Raising a lower bound with cutting planes, one fixed square at a time: 4 electrons in 4 orbitals of disilene with its Si2–H5 and Si2–H6 bonds stretched to 3.15 Å

Disilene (H₄Si₂, SMILES [SiH2]=[SiH2], with its heavy atoms numbered from the left), with its Si2–H5 and Si2–H6 bonds stretched from 1.47 to 3.15 Å. We keep 4 electrons in 4 atom-centred combinations of RHF/cc-pVDZ orbitals, and freeze the other 28. They are 1 = p(Si2→H5), 2 = s(H5), 3 = p(Si2→H6), 4 = s(H6).

Let a_p and b_p remove an up and a down electron from orbital p, and E_pq = a_p†a_q + b_p†b_q. Then H = Σ h_pq E_pq + ½ Σ (pq|rs) (E_pq E_rs − δ_qr E_ps) is defined by these rounded integrals, with h_pq = h_qp and (pq|rs) = (qp|rs) = (rs|pq). Any others are set to zero. That can drop small repulsion integrals, apart from their mean field, which we add to h. With that and the rounding, this H is only a model of the active space. Energies are in millihartree.
h11 = −903, h22 = −890, h33 = −903, h44 = −890, h12 = −44, h13 = −13, h14 = −1, h23 = −1, h24 = 12, h34 = −44
(11|11) = 359, (11|22) = 197, (11|33) = 318, (11|44) = 165, (22|22) = 539, (22|33) = 165, (22|44) = 113, (33|33) = 359, (33|44) = 197, (44|44) = 539
(12|12) = 6, (13|13) = 21, (14|14) = 3, (23|23) = 3, (24|24) = 2, (34|34) = 6
(11|12) = −10, (11|13) = −5, (11|23) = 2, (11|24) = 5, (11|34) = −8, (22|12) = −25, (22|13) = −2, (22|14) = −4, (22|23) = −12, (22|24) = −7, (22|34) = −3, (33|12) = −8, (33|13) = −5, (33|14) = 2, (33|24) = 5, (33|34) = −10, (44|12) = −3, (44|13) = −2, (44|14) = −12, (44|23) = −4, (44|24) = −7, (44|34) = −25
(12|23) = 2, (12|34) = 2, (13|24) = 2, (14|23) = 2, (14|34) = 2

E₀ is the lowest energy of this finite-basis H for 4 electrons with total spin 0. ⟨H⟩ is linear in the moments γ_pq = ⟨E_pq⟩ and Γ(pq|rs) = ⟨E_pq E_rs⟩ − δ_qr γ_ps, the spin-free one- and two-electron reduced density matrices (RDMs). As H is real, we can take the state to be real, with γ_pq = γ_qp and Γ(pq|rs) = Γ(rs|pq) = Γ(qp|sr). Minimizing ⟨H⟩ over all values of the moments that meet a chosen set of necessary conditions is a semidefinite program, and gives a lower bound (the variational 2-RDM method, or bootstrap).

Our operators are the excitations E_pq, the triplet excitations M_pq = √6 b_p†a_q, the singlet pairs S_pq = b_q a_p + b_p a_q, the triplet pairs T_pq = √6 a_q a_p, the hole pairs S† and T†, and c_p = √2 a_p and c†. The square roots only clear fractions. Averaging a state over all directions of its spin leaves γ and Γ unchanged, so we always do so, for trial states too. Then γ and Γ determine the averages of our operators' products, through ⟨a_p†a_q⟩ = γ_pq/2, ⟨a_p†b_r†b_s a_q⟩ = [2Γ(pq|rs) + Γ(ps|rq)]/6 and ⟨a_p†a_r†a_s a_q⟩ = [Γ(pq|rs) − Γ(ps|rq)]/6, and the same with a and b exchanged.

The N-representability conditions that we impose are:
- Sum rules, two for the number of electrons and one for the total spin: Σ γ_pp = 4, Σ_r Γ(pq|rr) = 3γ_pq and Σ_r Γ(pr|rq) = 0.
- The square O†O has ⟨O†O⟩ ≥ 0 for every real combination O of the operators in a chosen basis, so that their moment matrix ⟨A†B⟩ is positive semidefinite. It has a block for each type of operator, and the constant 1 counts as type E. Complete blocks give the P (S, T), Q (S†, T†) and G (E, M) conditions.

For a cubic operator O, the three-body terms cancel in the anticommutator {O†, O} = O†O + OO†, which we take as its square. So ⟨{O†, O}⟩ ≥ 0 is one more condition on the same moments (Erdahl). Cubic operators in the basis get blocks of their own, with entries ⟨{A†, B}⟩. The blocks Ec and Ma hold the products E_pq c_r (spin 1/2) and M_pq a_r (spin 3/2), and if complete they give the T2 condition. Sc and Ta hold S_pq c_r (spin 1/2) and T_pq a_r (spin 3/2), and give T1. Not all are independent, as S_pq c_r + S_qr c_p + S_rp c_q = 0.

This H is small enough to diagonalize, so we do that first. To make a trial state, we take the main kets of the exact lowest state, and optimize and round their amplitudes. This trial state, which we don't normalize, gives an upper bound. In its kets, pq creates the singlet pair a_p†b_q† + a_q†b_p†, and pp creates a_p†b_p†.
ψ = 200|12 34⟩ + 134|12 44⟩ + 134|22 34⟩ + 73|22 44⟩ + 63|11 34⟩ + 63|12 33⟩ − 50|11 24⟩ + 50|11 44⟩ + 50|22 33⟩ − 50|24 33⟩ + 19|14 22⟩ + 19|23 44⟩ + 18|11 33⟩ − 16|11 23⟩ − 16|14 33⟩ + 12|13 22⟩ + 12|13 44⟩ + 3|11 22⟩ + 3|33 44⟩
Its energy is U ≈ −2586.331, and its correlation energy, counted from the determinant of its most occupied natural orbitals, is 87. The orbitals hold 0.88, 1.12, 0.88 and 1.12 electrons. By the gap we mean U minus the lower bound, and by a gain or loss a rise or fall of the lower bound. We also use E₀ to judge our progress and decide when to stop.

We start with every linear and quadratic operator in the basis. The bound is then −2587.933.

Instead of enlarging the basis, we now add cutting planes: single conditions ⟨{O†, O}⟩ ≥ 0, in which O has up to 5 terms with fixed coefficients. The most violated cut on a few operators is the lowest eigenvector of their moment matrix at the minimizer. We also try 1 − θ times that matrix plus θ times the trial state's, which favours an O that nearly annihilates ψ. The eigenvectors are scaled and rounded to integers.

If the square averages to −v at the minimizer and to s in ψ, then moving the minimizer a fraction v/(v + s) of the way to ψ satisfies the cut. So its gain has the ceiling gap × v/(v + s). At each step we search the cubic operators for small sets that give a violated cut, and shortlist up to ten by cheap estimates that use ψ. We make their cuts for θ = 0, 0.5, 0.8 and 0.95, and discard any that the minimizer satisfies. We try the rest by solving again, and keep the best. Those that we show or work through are picked afterwards: the winner, and a random sample that favours cuts from the same set. Choices are made before rounding, and ties or very near ties are broken arbitrarily. Gains, losses and computed bounds follow from the rounded gaps, so a very small gain or loss shows as zero. Moments, matrix entries, weights and other diagnostics are each rounded from unrounded values, so they can disagree in the last digits, or show as zero when small. Numbers are computed in floating point unless they are called proved. Proved bounds are rounded outwards, and the windows between them come from the printed numbers, as do percentages. By the minimizer we mean the optimal moments, taken near their analytic centre if they aren't unique.

The dual solution is a certificate: it writes ⟨H⟩ as the bound plus nonnegative terms, such as weighted squares. A term's slack is its value in ψ, so the slacks add up to the gap and show where the bound, or ψ, falls short. In a tight certificate, an operator's square can therefore have a large weight only if the operator nearly annihilates ψ. A certificate's split into squares isn't unique, so squares that we quote in different places can come from different splits.

Step 1. The gap is 1.602. We try 22 cuts, and show 6.
Slack in each block or other part of the certificate, leaving out any that rounds to zero: E 0.75, M 0.34, S 0.23, S† 0.28.
The minimizer has Γ(11|23) = −0.064 (−0.050 in ψ; coefficient 4 in ⟨H⟩, counting every term with this moment). For A = S11c2, B = S11c3 and C = S12c3,
⟨{A†, A}⟩ = 8 − 8γ11 − 4γ22 + 4Γ(11|11) + 4Γ(11|22) = 0.166
⟨{A†, B}⟩ = −4γ23 + 4Γ(11|23) = −0.392, ⟨{B†, B}⟩ = 8 − 8γ11 − 4γ33 + 4Γ(11|11) + 4Γ(11|33) = 0.784
⟨{A†, C}⟩ = 2γ13 − 2Γ(11|13) + 2Γ(12|23) = 0.054, ⟨{B†, C}⟩ = −4γ12 + 4Γ(11|12) + 2Γ(12|33) = −0.64, ⟨{C†, C}⟩ = 4 − 2γ11 − 2γ22 − 2γ33 + 2Γ(11|22) + Γ(11|33) + 2Γ(12|21) + Γ(22|33) = 3.02
In ψ, these entries are 0.1661; −0.3428, 0.8311; 0.0453, −0.674, 3.01.
θ | O | ⟨{O†, O}⟩ | in ψ | ceiling | gain
0 | 9A + 5B + C | −4.6 | 0.47 | 1.45 | 0.136
0.8 | 10A + 5B + C | −5.3 | 0.28 | 1.52 | 0.140
0.8 | 13 M21a2 + 10 M21a3 − 7 M41a4 − 6 M31a3 − 2 M11a3 | −12 | 0.8 | 1.50 | 0.298
0.95 | 29 M21a2 + 15 M21a3 − 3 M11a3 − M41a4 | −24 | 1.3 | 1.52 | 0.257
0 | 7 M43a4 − 6 M41a3 + 4 M22a3 + 3 M11a3 + M31a3 | −4.4 | 1.2 | 1.26 | 0.268
0.8 | 4 S11c2 + S11c3 + S22c3 | −0.80 | 0.077 | 1.46 | 0.236
We keep the square of 13 M21a2 + 10 M21a3 − 7 M41a4 − 6 M31a3 − 2 M11a3. To see why M31a3 and M41a4 go together, note that (M31a3)†|12 34⟩ = −(M41a4)†|12 34⟩. So this ket of ψ is annihilated by the adjoint of M31a3 + M41a4. Its square averages to 0.12 in ψ, against 2.3 for M31a3 alone.

Step 2. The gap is 1.304. We try 16 cuts, and show 5.
The minimizer has Γ(13|43) = 0.101 (0.085 in ψ; coefficient 0 in ⟨H⟩) and Γ(33|44) = 0.805 (0.799 in ψ). For A = M43a4, B = M31a4, C = M41a3 and D = M32a4,
⟨{A†, A}⟩ = 3γ44 − Γ(33|44) − 2Γ(34|43) − 3Γ(44|44) = 0.1245
⟨{A†, B}⟩ = −3Γ(13|43) = −0.304, ⟨{B†, B}⟩ = 3γ33 − 2Γ(11|33) + Γ(11|44) − Γ(13|31) − Γ(14|41) − 2Γ(33|44) − Γ(34|43) = 0.74
⟨{A†, C}⟩ = Γ(13|34) − Γ(14|33) + 3Γ(14|44) = 0.257, ⟨{B†, C}⟩ = −3Γ(34|34) = −0.464, ⟨{C†, C}⟩ = 3γ44 + Γ(11|33) − 2Γ(11|44) − Γ(13|31) − Γ(14|41) − 2Γ(33|44) − Γ(34|43) = 0.59
⟨{A†, D}⟩ = −3Γ(23|43) = −0.098, ⟨{B†, D}⟩ = −2Γ(12|33) + Γ(12|44) − Γ(13|32) − Γ(14|42) = 0.21, ⟨{C†, D}⟩ = 0, ⟨{D†, D}⟩ = 3γ33 − 2Γ(22|33) + Γ(22|44) − Γ(23|32) − Γ(24|42) − 2Γ(33|44) − Γ(34|43) = 0.59
In ψ, these entries are 0.1242; −0.256, 0.71; 0.255, −0.474, 0.623; −0.082, 0.27, 0, 0.62.
θ | O | ⟨{O†, O}⟩ | in ψ | ceiling | gain
0 | 9A + 2B − 2C + D | −1.4 | 1.0 | 0.76 | 0.115
0.5 | 11A − 3C + 2B + D | −2.2 | 1.0 | 0.90 | 0.156
0.8 | 13A − 4C + 2B + D | −2.8 | 1.1 | 0.94 | 0.145
0.5 | 11 M43a4 + 5 M31a4 + 2 M12a4 − M31a3 + M32a4 | −3.3 | 1.3 | 0.94 | 0.142
0.5 | 4 S33c4 + S33c1 + S44c1 | −0.60 | 0.077 | 1.16 | 0.108
We keep the square of 11 M43a4 − 3 M41a3 + 2 M31a4 + M32a4. Note that M43a4|24 33⟩ = M31a4|12 44⟩. These kets have amplitudes −50 and 134 in ψ, so they cancel in M43a4 + 0.37 M31a4. Its square averages to 0.031 in ψ, against 0.12 for M43a4 alone.

Step 3. The gap is 1.148. We try 21 cuts, and show 7.
Terms with most slack, taking at most one from each block: the square of E11 + 0.96 E33 + 0.28 E21 − 1.96 + … with weight 139 has 0.44; the square of S44† − 0.94 S24† − 0.86 S13† − 0.61 S23† + … with weight 4.4 has 0.17.
The minimizer has Γ(12|13) = 0.099 (0.085 in ψ; coefficient 0 in ⟨H⟩). For A = S11c2, B = S22c3, C = S11c4 and D = S12c3,
⟨{A†, A}⟩ = 8 − 8γ11 − 4γ22 + 4Γ(11|11) + 4Γ(11|22) = 0.166
⟨{A†, B}⟩ = −4Γ(12|13) = −0.3955, ⟨{B†, B}⟩ = 8 − 8γ22 − 4γ33 + 4Γ(22|22) + 4Γ(22|33) = 0.84
⟨{A†, C}⟩ = −4γ24 + 4Γ(11|24) = 0.03, ⟨{B†, C}⟩ = 0, ⟨{C†, C}⟩ = 8 − 8γ11 − 4γ44 + 4Γ(11|11) + 4Γ(11|44) = 0.98
⟨{A†, D}⟩ = 2γ13 − 2Γ(11|13) + 2Γ(12|23) = 0.053, ⟨{B†, D}⟩ = −4γ12 + 4Γ(12|22) + 2Γ(12|33) = 0.35, ⟨{C†, D}⟩ = 2Γ(12|43) = 1.22, ⟨{D†, D}⟩ = 4 − 2γ11 − 2γ22 − 2γ33 + 2Γ(11|22) + Γ(11|33) + 2Γ(12|21) + Γ(22|33) = 3.02
In ψ, these entries are 0.1661; −0.3419, 0.802; 0.045, 0, 0.94; 0.045, 0.313, 1.253, 3.01.
θ | O | ⟨{O†, O}⟩ | in ψ | ceiling | gain
0 | 8A + 4B + C − D | −2.9 | 0.52 | 0.97 | 0.083
0.95 | 11A + 5B + C − D | −4.9 | 0.85 | 0.98 | 0.081
0.5 | 10 M31a4 + 10 M41a3 + 5 M12a4 + 4 M41a4 − 2 M42a3 | −3.6 | 1.8 | 0.77 | 0.040
0.8 | 11 M23a4 − M22a4 | −0.58 | 0.13 | 0.94 | 0.058
0.5 | 4 S11c2 + S11c3 + S22c3 | −0.44 | 0.077 | 0.98 | 0.038
0.95 | 13 S11c2 + 6 S22c3 − S12c3 | −6.0 | 1.7 | 0.89 | 0.062
0.5 | 6 S22c1 + S23c1 | −0.29 | 0.058 | 0.96 | 0.049
We keep the square of 8 S11c2 + 4 S22c3 + S11c4 − S12c3. Note that S11c2|11 24⟩ = S22c3|22 34⟩. These kets have amplitudes −50 and 134 in ψ, so they cancel in S11c2 + 0.37 S22c3. Its square averages to 0.023 in ψ, against 0.17 for S11c2 alone.

Step 4. The gap is 1.065. We try 18 cuts, and show 6.
Slack by part: E 0.63, M 0.03, S 0.07, S† 0.18, cuts 0.16.
The minimizer has Γ(13|31) = −0.40 (−0.36 in ψ; coefficient 21 in ⟨H⟩) and Γ(11|33) = 0.710 (0.721 in ψ). For A = S13c2, B = S23c1 and C = S23c4,
⟨{A†, A}⟩ = 4 − 2γ11 − 2γ22 − 2γ33 + Γ(11|22) + 2Γ(11|33) + 2Γ(13|31) + Γ(22|33) = 0.678
⟨{A†, B}⟩ = −2 + γ11 + γ22 + γ33 − Γ(11|33) + Γ(12|21) − Γ(13|31) − Γ(22|33) − Γ(23|32) = 0.7556, ⟨{B†, B}⟩ = 4 − 2γ11 − 2γ22 − 2γ33 + Γ(11|22) + Γ(11|33) + 2Γ(22|33) + 2Γ(23|32) = 0.840
⟨{A†, C}⟩ = γ14 + Γ(12|24) − Γ(13|34) − Γ(14|33) = −0.25, ⟨{B†, C}⟩ = −2γ14 + Γ(14|22) + Γ(14|33) = −0.055, ⟨{C†, C}⟩ = 4 − 2γ22 − 2γ33 − 2γ44 + 2Γ(22|33) + Γ(22|44) + 2Γ(23|32) + Γ(33|44) = 0.88
In ψ, these entries are 0.7641; 0.73773, 0.7714; −0.2622, −0.0552, 0.806.
θ | O | ⟨{O†, O}⟩ | in ψ | ceiling | gain
0 | 8A − 7B + 2C | −3.0 | 0.45 | 0.93 | 0.031
0.8 | 11A − 10B + 3C | −5.5 | 0.56 | 0.97 | 0.027
0.95 | 15A − 14B + 4C | −10 | 0.9 | 0.98 | 0.024
0 | 11 M11a2 − M22a3 | −1.7 | 0.23 | 0.94 | 0.018
0.8 | 40 M33a4 − 4 M31a3 − M11a4 | −27 | 3.2 | 0.95 | 0.026
0.8 | 10 M33a4 − M31a3 | −1.3 | 0.13 | 0.97 | 0.016
We keep the square of 8 S13c2 − 7 S23c1 + 2 S23c4. Note that (S13c2)†|12 34⟩ = (S23c1)†|12 34⟩. So this ket of ψ is annihilated by the adjoint of S13c2 − S23c1. Its square averages to 0.060 in ψ, against 0.76 for S13c2 alone.

Step 5. The gap is 1.034. We try 18 cuts, and show 4.
The minimizer has Γ(14|44) = 0.021 (0.026 in ψ; coefficient −24 in ⟨H⟩). For A = S44c3 and B = S14c3,
⟨{A†, A}⟩ = 8 − 4γ33 − 8γ44 + 4Γ(33|44) + 4Γ(44|44) = 0.0235
⟨{A†, B}⟩ = −4γ14 + 2Γ(14|33) + 4Γ(14|44) = −0.1483, ⟨{B†, B}⟩ = 4 − 2γ11 − 2γ33 − 2γ44 + Γ(11|33) + 2Γ(11|44) + 2Γ(14|41) + Γ(33|44) = 0.843
In ψ, these entries are 0.0272; −0.141, 0.771.
θ | O | ⟨{O†, O}⟩ | in ψ | ceiling | gain
0 | 6A + B | −0.091 | 0.058 | 0.63 | 0.004
0.5 | 11A + 2B | −0.31 | 0.17 | 0.67 | 0.004
0.5 | 19 M21a3 + 18 M12a3 + 9 M32a4 + 8 M22a3 − 4 M21a4 | −6.8 | 6.4 | 0.53 | 0.022
0.8 | 8 S11c4 − 8 S22c4 − 6 S24c1 + 4 S33c1 − S22c3 | −0.59 | 2.3 | 0.211 | 0.001
We keep the square of 19 M21a3 + 18 M12a3 + 9 M32a4 + 8 M22a3 − 4 M21a4.

Step 6. The gap is 1.012. We try 17 cuts, and show 7.
The minimizer has Γ(14|41) = −0.479 (−0.490 in ψ; coefficient 3 in ⟨H⟩) and Γ(12|44) = 0.820 (0.840 in ψ; coefficient −6 in ⟨H⟩). For A = M41a3, B = M31a4, C = M12a4, D = M41a4 and F = M42a3,
⟨{A†, A}⟩ = 3γ44 + Γ(11|33) − 2Γ(11|44) − Γ(13|31) − Γ(14|41) − 2Γ(33|44) − Γ(34|43) = 0.5949
⟨{A†, B}⟩ = −3Γ(34|34) = −0.4630, ⟨{B†, B}⟩ = 3γ33 − 2Γ(11|33) + Γ(11|44) − Γ(13|31) − Γ(14|41) − 2Γ(33|44) − Γ(34|43) = 0.7300
⟨{A†, C}⟩ = 0, ⟨{B†, C}⟩ = −3Γ(12|13) = −0.2643, ⟨{C†, C}⟩ = 3γ11 − 2Γ(11|22) − 2Γ(11|44) − Γ(12|21) − Γ(14|41) + Γ(22|44) − Γ(24|42) = 0.594
⟨{A†, D}⟩ = Γ(11|34) − Γ(13|41) − 3Γ(34|44) = −0.4869, ⟨{B†, D}⟩ = 3γ34 − 2Γ(11|34) − Γ(13|41) − 3Γ(34|44) = −0.2619, ⟨{C†, D}⟩ = −3Γ(12|14) = −0.0930, ⟨{D†, D}⟩ = 3γ44 − Γ(11|44) − 2Γ(14|41) − 3Γ(44|44) = 2.329
⟨{A†, F}⟩ = Γ(12|33) − 2Γ(12|44) − Γ(13|32) − Γ(14|42) = −0.2197, ⟨{B†, F}⟩ = 0, ⟨{C†, F}⟩ = −3Γ(14|34) = −0.029, ⟨{D†, F}⟩ = Γ(12|43) − Γ(13|42) = 0.934, ⟨{F†, F}⟩ = 3γ44 + Γ(22|33) − 2Γ(22|44) − Γ(23|32) − Γ(24|42) − 2Γ(33|44) − Γ(34|43) = 0.629
In ψ, these entries are 0.6233; −0.4738, 0.7057; 0, −0.2564, 0.623; −0.5084, −0.2354, −0.0817, 2.364; −0.270, 0, −0.036, 0.953, 0.602.
θ | O | ⟨{O†, O}⟩ | in ψ | ceiling | gain
0 | 15A + 14B + 7C + 7D − 5F | −3.5 | 6.1 | 0.37 | 0.015
0.5 | 19A + 18B + 9C + 8D − 4F | −4.9 | 6.4 | 0.44 | 0.016
0.8 | 18A + 17B + 8C + 7D − 3F | −3.3 | 4.9 | 0.41 | 0.010
0.95 | 13B + 13A + 6C + 5D − 2F | −1.2 | 2.6 | 0.32 | 0.004
0.95 | 26 M31a2 + 8 M32a4 − 5 M42a3 − 2 M31a4 | −6.9 | 1.0 | 0.88 | 0.032
0 | 14 S11c2 + 6 S22c3 + 3 S23c1 + 2 S22c4 | −1.4 | 2.9 | 0.33 | 0.008
0.95 | 26 S11c2 + 11 S22c3 + 4 S23c1 − 2 S33c2 + S22c4 | −5.0 | 3.4 | 0.60 | 0.013
We keep the square of 26 M31a2 + 8 M32a4 − 5 M42a3 − 2 M31a4. Note that (M31a2)†|24 33⟩ = −(M42a3)†|12 44⟩. These kets have amplitudes −50 and 134 in ψ, so they cancel in the adjoint of M31a2 − 0.37 M42a3. Its square averages to 0.017 in ψ, against 0.12 for M31a2 alone.

Step 7. The gap is 0.980. We try 16 cuts, and show 5.
For A = M11a2 and B = M11a3,
⟨{A†, A}⟩ = 3γ11 − 3Γ(11|11) − Γ(11|22) − 2Γ(12|21) = 0.0162
⟨{A†, B}⟩ = −Γ(11|23) − 2Γ(12|31) = −0.202, ⟨{B†, B}⟩ = 3γ11 − 3Γ(11|11) − Γ(11|33) − 2Γ(13|31) = 2.27
In ψ, these entries are 0.0200; −0.207, 2.267.
θ | O | ⟨{O†, O}⟩ | in ψ | ceiling | gain
0 | 11A + B | −0.21 | 0.13 | 0.61 | 0.006
0.8 | 27 M11a2 + 26 M21a2 + 13 M21a3 − M41a4 | −6.0 | 1.4 | 0.79 | 0.008
0 | 20 M41a3 + 19 M31a4 + 9 M12a4 + 9 M41a4 − 6 M42a3 | −3.4 | 8.9 | 0.271 | 0.007
0.8 | 12 M43a4 − 9 M41a2 + 4 M31a4 + 3 M13a4 − 3 M41a3 | −1.6 | 0.64 | 0.70 | 0.006
0.5 | 11 S11c2 + 6 S22c3 + 3 S23c1 + 2 S22c4 − S12c4 | −2.0 | 0.69 | 0.73 | 0.032
We keep the square of 11 S11c2 + 6 S22c3 + 3 S23c1 + 2 S22c4 − S12c4.

Step 8. The gap is 0.948. We try 20 cuts, and show 8.
The minimizer has Γ(11|33) = 0.710 (0.721 in ψ). For A = S13c4, B = S14c3, C = S14c2 and D = S11c3,
⟨{A†, A}⟩ = 4 − 2γ11 − 2γ33 − 2γ44 + 2Γ(11|33) + Γ(11|44) + 2Γ(13|31) + Γ(33|44) = 0.7503
⟨{A†, B}⟩ = −2 + γ11 + γ33 + γ44 − Γ(11|33) − Γ(11|44) − Γ(13|31) − Γ(14|41) + Γ(34|43) = 0.7415, ⟨{B†, B}⟩ = 4 − 2γ11 − 2γ33 − 2γ44 + Γ(11|33) + 2Γ(11|44) + 2Γ(14|41) + Γ(33|44) = 0.783
⟨{A†, C}⟩ = γ23 − Γ(11|23) − Γ(12|31) + Γ(24|43) = −0.262, ⟨{B†, C}⟩ = −2γ23 + Γ(11|23) + Γ(23|44) = −0.053, ⟨{C†, C}⟩ = 4 − 2γ11 − 2γ22 − 2γ44 + Γ(11|22) + 2Γ(11|44) + 2Γ(14|41) + Γ(22|44) = 0.82
⟨{A†, D}⟩ = 2γ14 − 2Γ(11|14) + 2Γ(13|34) = 0.204, ⟨{B†, D}⟩ = −4γ14 + 4Γ(11|14) + 2Γ(14|33) = 0.025, ⟨{C†, D}⟩ = 2Γ(14|32) = −0.49, ⟨{D†, D}⟩ = 8 − 8γ11 − 4γ33 + 4Γ(11|11) + 4Γ(11|33) = 0.79
In ψ, these entries are 0.7641; 0.7377, 0.7714; −0.2622, −0.055, 0.806; 0.1975, 0.019, −0.535, 0.83.
θ | O | ⟨{O†, O}⟩ | in ψ | ceiling | gain
0 | 10A − 9B + 2C − D | −1.2 | 0.19 | 0.82 | 0.042
0.5 | 14A − 13B + 3C − D | −2.3 | 0.13 | 0.90 | 0.042
0.8 | 30A − 28B + 6C − 3D | −11 | 0.6 | 0.90 | 0.041
0.95 | 34A − 32B + 7C − 3D | −14 | 0.6 | 0.91 | 0.039
0.5 | 20 M11a2 + 4 M12a4 + 3 M21a4 + 2 M11a3 − M11a4 | −2.5 | 0.82 | 0.71 | 0.030
0.5 | 14 M11a2 + M12a4 − M22a3 | −0.70 | 0.16 | 0.77 | 0.022
0.5 | 17 M33a4 + 7 M13a4 + 7 M41a3 + 6 M31a4 − 4 M31a3 | −4.4 | 1.1 | 0.76 | 0.020
0.95 | 11 S24c1 − 10 S14c2 + 8 S44c2 + 3 S23c4 | −1.8 | 1.0 | 0.61 | 0.022
We keep the square of 10 S13c4 − 9 S14c3 + 2 S14c2 − S11c3.

Step 9. The gap is 0.906. We try 16 cuts, and show 5.
The minimizer has Γ(22|44) = 1.237 (1.245 in ψ). For A = S24c1, B = S14c2, C = S44c2 and D = S24c3,
⟨{A†, A}⟩ = 4 − 2γ11 − 2γ22 − 2γ44 + Γ(11|22) + Γ(11|44) + 2Γ(22|44) + 2Γ(24|42) = 0.8941
⟨{A†, B}⟩ = −2 + γ11 + γ22 + γ44 − Γ(11|44) + Γ(12|21) − Γ(14|41) − Γ(22|44) − Γ(24|42) = 0.67345, ⟨{B†, B}⟩ = 4 − 2γ11 − 2γ22 − 2γ44 + Γ(11|22) + 2Γ(11|44) + 2Γ(14|41) + Γ(22|44) = 0.8126
⟨{A†, C}⟩ = 2γ14 + 2Γ(12|24) − 2Γ(14|44) = −0.42616, ⟨{B†, C}⟩ = −4γ14 + 2Γ(14|22) + 4Γ(14|44) = 0.0839, ⟨{C†, C}⟩ = 8 − 4γ22 − 8γ44 + 4Γ(22|44) + 4Γ(44|44) = 0.792
⟨{A†, D}⟩ = −2γ13 + Γ(13|22) + Γ(13|44) = 0.024, ⟨{B†, D}⟩ = γ13 + Γ(12|23) − Γ(13|44) − Γ(14|43) = −0.0291, ⟨{C†, D}⟩ = 2γ34 + 2Γ(23|42) − 2Γ(34|44) = −0.3229, ⟨{D†, D}⟩ = 4 − 2γ22 − 2γ33 − 2γ44 + Γ(22|33) + 2Γ(22|44) + 2Γ(24|42) + Γ(33|44) = 0.894
In ψ, these entries are 0.9030; 0.6683, 0.8061; −0.4182, 0.0914, 0.831; 0.023, −0.011, −0.341, 0.903.
θ | O | ⟨{O†, O}⟩ | in ψ | ceiling | gain
0 | 10A − 9B + 7C + 2D | −0.87 | 1.3 | 0.36 | 0.005
0.95 | 13A − 12B + 9C + 3D | −1.1 | 2.2 | 0.30 | 0.002
0.95 | 40 M33a4 − 3 M31a3 − 2 M32a4 | −1.3 | 0.41 | 0.69 | 0.001
0.5 | 29 M33a4 − 7 M32a4 − 6 M42a3 − 3 M31a3 − 2 M42a4 | −4.4 | 2.0 | 0.62 | 0.009
0.8 | 6 S44c1 − 5 S33c1 + 4 S14c3 + 2 S24c3 + S44c2 | −0.71 | 0.70 | 0.46 | 0.005
We keep the square of 29 M33a4 − 7 M32a4 − 6 M42a3 − 3 M31a3 − 2 M42a4.

Step 10. The gap is 0.897. We try 19 cuts, and show 8.
The minimizer has Γ(11|44) = 1.004 (0.993 in ψ) and Γ(14|23) = −0.002 (0.009 in ψ; coefficient 4 in ⟨H⟩). For A = M41a2, B = M43a4, C = M41a3 and D = M32a3,
⟨{A†, A}⟩ = 3γ44 + Γ(11|22) − 2Γ(11|44) − Γ(12|21) − Γ(14|41) − 2Γ(22|44) − Γ(24|42) = 0.0207
⟨{A†, B}⟩ = Γ(13|24) − Γ(14|23) = −0.0313, ⟨{B†, B}⟩ = 3γ44 − Γ(33|44) − 2Γ(34|43) − 3Γ(44|44) = 0.112
⟨{A†, C}⟩ = Γ(11|23) − Γ(12|31) − 2Γ(23|44) − Γ(24|43) = −0.0885, ⟨{B†, C}⟩ = Γ(13|34) − Γ(14|33) + 3Γ(14|44) = 0.2458, ⟨{C†, C}⟩ = 3γ44 + Γ(11|33) − 2Γ(11|44) − Γ(13|31) − Γ(14|41) − 2Γ(33|44) − Γ(34|43) = 0.596
⟨{A†, D}⟩ = 2Γ(13|34) + Γ(14|33) = 0.2086, ⟨{B†, D}⟩ = Γ(23|44) + 2Γ(24|43) = −0.351, ⟨{C†, D}⟩ = −2Γ(12|34) − Γ(14|32) = −0.708, ⟨{D†, D}⟩ = 3γ33 − Γ(22|33) − 2Γ(23|32) − 3Γ(33|33) = 2.24
In ψ, these entries are 0.0204; −0.04017, 0.124; −0.0916, 0.2548, 0.623; 0.2070, −0.3725, −0.776, 2.26.
θ | O | ⟨{O†, O}⟩ | in ψ | ceiling | gain
0 | 10A − 6B + 3C − D | −0.83 | 0.57 | 0.53 | 0.003
0.5 | 10A − 4B + 2C − D | −0.63 | 0.23 | 0.66 | 0.003
0.8 | 35A − 6B + 4C − 3D | −3.8 | 0.50 | 0.79 | 0.003
0.95 | 40A + 4C − 4B − 3D | −3.1 | 0.32 | 0.81 | 0.003
0 | 18 M11a2 − 11 M31a2 + 5 M42a3 + 2 M12a4 − M22a3 | −2.8 | 1.7 | 0.56 | 0.004
0.95 | 30 M41a2 − 11 M43a4 − 10 M33a4 + 7 M41a3 − 2 M32a3 | −7.0 | 0.09 | 0.89 | 0.004
0 | 14 S33c4 − 13 S13c4 − 7 S34c1 + 6 S44c1 + 2 S11c3 | −2.5 | 2.3 | 0.47 | 0.003
0 | 8 S44c1 − 7 S33c1 + 6 S14c3 + 3 S24c3 + 2 S44c2 | −1.9 | 1.8 | 0.46 | 0.009
We keep the square of 8 S44c1 − 7 S33c1 + 6 S14c3 + 3 S24c3 + 2 S44c2.

Step 11. The gap is 0.888. We try 19 cuts, and show 4.
The minimizer has Γ(11|44) = 1.005 (0.993 in ψ) and Γ(14|41) = −0.478 (−0.490 in ψ; coefficient 3 in ⟨H⟩). For A = M41a2, B = M32a3 and C = M11a3,
⟨{A†, A}⟩ = 3γ44 + Γ(11|22) − 2Γ(11|44) − Γ(12|21) − Γ(14|41) − 2Γ(22|44) − Γ(24|42) = 0.0200
⟨{A†, B}⟩ = 2Γ(13|34) + Γ(14|33) = 0.2100, ⟨{B†, B}⟩ = 3γ33 − Γ(22|33) − 2Γ(23|32) − 3Γ(33|33) = 2.24
⟨{A†, C}⟩ = −Γ(13|24) − 2Γ(14|23) = 0.039, ⟨{B†, C}⟩ = −Γ(11|23) − 2Γ(12|31) = −0.20, ⟨{C†, C}⟩ = 3γ11 − 3Γ(11|11) − Γ(11|33) − 2Γ(13|31) = 2.31
In ψ, these entries are 0.0204; 0.2070, 2.26; 0.013, −0.21, 2.27.
θ | O | ⟨{O†, O}⟩ | in ψ | ceiling | gain
0 | 40A − 4B − C | −1.8 | 2.1 | 0.41 | 0.003
0.5 | 13 M43a4 − 6 M41a3 + 3 M13a4 + 2 M32a4 + M22a3 | −1.2 | 1.6 | 0.38 | 0.012
0 | 25 S13c4 − 22 S14c3 + 6 S14c2 − 3 S11c3 + 2 S22c3 | −1.4 | 1.9 | 0.38 | 0.008
0.8 | 14 S44c3 + 3 S13c4 + 3 S33c4 + S44c1 | −0.63 | 0.63 | 0.44 | 0.005
We keep the square of 13 M43a4 − 6 M41a3 + 3 M13a4 + 2 M32a4 + M22a3.

Steps 12 to 16, showing only what we keep:
step | gap | θ | O | ⟨{O†, O}⟩ | in ψ | ceiling | gain
12 | 0.876 | 0 | 10 S24c1 − 8 S14c2 + 7 S44c2 + 3 S24c3 + 2 S22c4 | −1.9 | 0.51 | 0.69 | 0.020
13 | 0.856 | 0 | 9 S33c4 − 4 S22c1 + 4 S44c1 + 2 S14c3 + S44c2 | −1.2 | 0.82 | 0.51 | 0.027
14 | 0.829 | 0 | 6 S44c3 + S14c3 | −0.074 | 0.058 | 0.46 | 0.005
15 | 0.824 | 0.5 | 31 M31a2 − 17 M42a3 + 5 M41a3 − 4 M42a4 + 3 M41a4 | −5.4 | 1.9 | 0.61 | 0.013
16 | 0.811 | 0.5 | 6 S11c2 + 3 S11c3 − 2 S23c1 + S13c2 + S33c4 | −0.25 | 0.19 | 0.46 | 0.005

With 16 cuts, the bound is −2587.137 and the gap is 0.806. We stop here, because our limited search finds no candidate that gains much, though a wider one might. These are the cuts' weights in the final certificate, and what each is now worth:
step | gain when added | weight now | loss if removed now
1 | 0.298 | 0.017 | 0.029
2 | 0.156 | 0 | 0.000
3 | 0.083 | 0 | 0.000
4 | 0.031 | 0 | 0.000
5 | 0.022 | 0.001 | 0.000
6 | 0.032 | 0 | 0.000
7 | 0.032 | 0.042 | 0.071
8 | 0.042 | 0.033 | 0.017
9 | 0.009 | 0.0024 | 0.005
10 | 0.009 | 0.0030 | 0.001
11 | 0.012 | 0 | 0.000
12 | 0.020 | 0.039 | 0.062
13 | 0.027 | 0.013 | 0.002
14 | 0.005 | 0.048 | 0.002
15 | 0.013 | 0.0062 | 0.018
16 | 0.005 | 0.033 | 0.005
Putting the cuts' terms into the basis instead (38 more operators), so that the solver can choose the coefficients, leaves a gap of 0.314.

For comparison, we can always take the most violated cut that we find, with θ = 0. To offset the factors √6, we divide the violations in blocks Ma and Ta by 1.5 before comparing them. That gives these cuts and gaps: 4 S11c2 + S11c3 + S22c3 → 1.366; 4 S13c4 − 3 S14c3 + S14c2 → 1.285; 8 S33c4 + 5 S33c1 − 2 S14c3 + S11c4 → 1.219; 7 S33c4 + 4 S44c1 + 2 S14c3 + S24c3 + S44c2 → 1.147; 7 S24c3 − 6 S23c4 + 5 S22c4 + 2 S14c2 → 1.074; 8 S11c2 + 4 S22c3 + 2 S23c1 + S22c4 + S24c1 → 1.024; 4 S13c2 − 3 S23c1 − S11c3 + S22c3 + S23c4 → 1.002; 13 S23c1 − 10 S13c2 − 7 S11c3 + 6 S22c3 + 3 S33c1 → 0.984; 11 S24c1 − 9 S14c2 + 7 S44c2 + 2 S24c3 − S33c1 → 0.938; 8 S13c4 + 7 S44c3 − 6 S14c3 + 2 S14c2 → 0.931. After as many cuts, the search above had 0.888.

Completing every cubic block would leave a gap of 0.006.

The sum-of-squares certificate for the conditions that we chose, rounded to rational numbers and verified in exact arithmetic, proves E₀ ≥ −2587.138.

With the trial state, we have proved −2587.138 ≤ E₀ ≤ −2586.330, a window of 0.808, or 0.93% of ψ's correlation energy. Our earlier diagonalization gave E₀ ≈ −2586.337, so the lower bound is off by 0.801 and the upper by 0.007.